A sum of squares for two coupled anharmonic coordinates

(a) A particle in two dimensions has H = −∇² + V with V = x⁴/4 + 2y⁴ + xy² + x²/2 (ħ²/2m = 1). E₀ is its lowest energy. Enclose E₀ between a sum of squares and a Gaussian.
(b) As in (a), with V = x⁴/4 + 2y⁴ + xy² + 2x².
(c) As in (a), with V = x⁴/4 + 2y⁴ + xy² + 4x².

Bounds are rounded outwards (lower ones down, upper ones up). Gaps and percentages come from the rounded numbers as printed.

(a) For any real vector field W, H = ΣAᵢ†Aᵢ + U with Aᵢ = ∂ᵢ + Wᵢ and U = V + div W − |W|². So E₀ ≥ min U.

W = (3x/4, 3y/4) has div W = 3/2 and |W|² = 9x²/16 + 9y²/16, so
  U = x⁴/4 + 2y⁴ + xy² − x²/16 − 9y²/16 + 3/2
    = (1/4)(x² − y²/2 − 5/8)² + (31/16)(y² + 4x/31 − 1/4)² + (1/4)(xy + y)² + (27/124)(x + 31/108)² + 2183/1728
and E₀ ≥ 2183/1728 > 1.263.

W = (2x/3, y) has div W = 5/3 and |W|² = 4x²/9 + y², so
  U = x⁴/4 + 2y⁴ + xy² + x²/18 − y² + 5/3
    = (1/4)(x² − 5/9)² + 2(y² + x/4 − 1/4)² + (5/24)(x + 3/5)² + 2251/1620
and E₀ ≥ 2251/1620 > 1.389.

W = (3x/4 + 1/4, 5y/4) has div W = 2 and |W|² = 9x²/16 + 25y²/16 + 3x/8 + 1/16, so
  U = x⁴/4 + 2y⁴ + xy² − x²/16 − 25y²/16 − 3x/8 + 31/16
    = (1/4)(x² − 5/8)² + 2(y² + x/4 − 25/64)² + (1/8)(x + 1/16)² + 1571/1024
and E₀ ≥ 1571/1024 > 1.534.

W = (y²/2 + x, 5y/4) has div W = 9/4 and |W|² = y⁴/4 + xy² + x² + 25y²/16, so
  U = x⁴/4 + 7y⁴/4 − x²/2 − 25y²/16 + 9/4
    = (1/4)(x² − 1)² + (7/4)(y² − 25/56)² + 2959/1792
and E₀ ≥ 2959/1792 > 1.651.

Upper bound. Let ψ² be Gaussian with variances (α, β) and mean (x₀, 0), so that its kinetic energy is 1/(4α) + 1/(4β). Here ⟨V⟩ = x₀⁴/4 + 3x₀²α/2 + 3α²/4 + 6β² + x₀β + x₀²/2 + α/2. With α = 1/2, β = 1/4 and x₀ = 0, E₀ ≤ (1/2 + 1) + (3/16 + 3/8 + 1/4) = 37/16 < 2.313.

So 1.651 ≤ E₀ ≤ 2.313, a gap of 30% of the zero-point energy. Numerically (uncertified) E₀ ≈ 2.2373. On the same scale the lower bounds 1.263, 1.389, 1.534 and 1.651 miss it by 44%, 38%, 31% and 26%, and the upper by 3.4%.

(b) W = (4x/3, 4y/3) has div W = 8/3 and |W|² = 16x²/9 + 16y²/9, so
  U = x⁴/4 + 2y⁴ + xy² + 2x²/9 − 16y²/9 + 8/3
    = (1/4)(x² − 5/9)² + 2(y² + x/4 − 4/9)² + (3/8)(x + 16/27)² + 2005/972
and E₀ ≥ 2005/972 > 2.062.

W = (7x/5 + 1/10, 6y/5) has div W = 13/5 and |W|² = 49x²/25 + 36y²/25 + 7x/25 + 1/100, so
  U = x⁴/4 + 2y⁴ + xy² + x²/25 − 36y²/25 − 7x/25 + 259/100
    = (1/4)(x² − y²/3 − 19/75)² + (71/36)(y² + 18x/71 − 667/1775)² + x²y²/6 + (17/426)(x + 6/5)² + 1119/500
and E₀ ≥ 1119/500 = 2.238.

W = (y²/3 + 3x/2, 4y/3) has div W = 17/6 and |W|² = y⁴/9 + xy² + 9x²/4 + 16y²/9, so
  U = x⁴/4 + 17y⁴/9 − x²/4 − 16y²/9 + 17/6
    = (1/4)(x² − 1/2)² + (17/9)(y² − 8/17)² + 5759/2448
and E₀ ≥ 5759/2448 > 2.352.

Upper bound. Here ⟨V⟩ = x₀⁴/4 + 3x₀²α/2 + 3α²/4 + 6β² + x₀β + 2x₀² + 2α. With α = 5/16, β = 9/32 and x₀ = −1/16, E₀ ≤ (4/5 + 8/9) + (19681/262144 + 243/512 − 9/512 + 81/128) < 2.854.

So 2.352 ≤ E₀ ≤ 2.854, a gap of 18% of the zero-point energy. Numerically (uncertified) E₀ ≈ 2.8204. On the same scale the lower bounds 2.062, 2.238 and 2.352 miss it by 27%, 21% and 17%, and the upper by 1.2%.

(c) W = (3x/2, 3y/2) has div W = 3 and |W|² = 9x²/4 + 9y²/4, so
  U = x⁴/4 + 2y⁴ + xy² + 7x²/4 − 9y²/4 + 3
    = (1/4)(x² − 1/2)² + 2(y² + x/4 − 9/16)² + (15/8)(x + 3/20)² + 181/80
and E₀ ≥ 181/80 > 2.262.

W = (2x, y) has div W = 3 and |W|² = 4x² + y², so
  U = x⁴/4 + 2y⁴ + xy² − y² + 3
    = (1/4)(x² − 2/3)² + 2(y² + x/4 − 1/4)² + (5/24)(x + 3/5)² + 121/45
and E₀ ≥ 121/45 > 2.688.

W = (2x + 1/12, 7y/6) has div W = 19/6 and |W|² = 4x² + 49y²/36 + x/3 + 1/144, so
  U = x⁴/4 + 2y⁴ + xy² − 49y²/36 − x/3 + 455/144
    = (1/4)(x² − 1/3)² + 2(y² + x/4 − 49/144)² + (1/24)(x + 1/12)² + 7517/2592
and E₀ ≥ 7517/2592 > 2.900.

Upper bound. Here ⟨V⟩ = x₀⁴/4 + 3x₀²α/2 + 3α²/4 + 6β² + x₀β + 4x₀² + 4α. With α = 1/4, β = 1/4 and x₀ = 0, E₀ ≤ (1 + 1) + (3/64 + 3/8 + 1) = 219/64 < 3.422.

So 2.900 ≤ E₀ ≤ 3.422, a gap of 15% of the zero-point energy. Numerically (uncertified) E₀ ≈ 3.3730. On the same scale the lower bounds 2.262, 2.688 and 2.900 miss it by 33%, 20% and 14%, and the upper by 1.5%.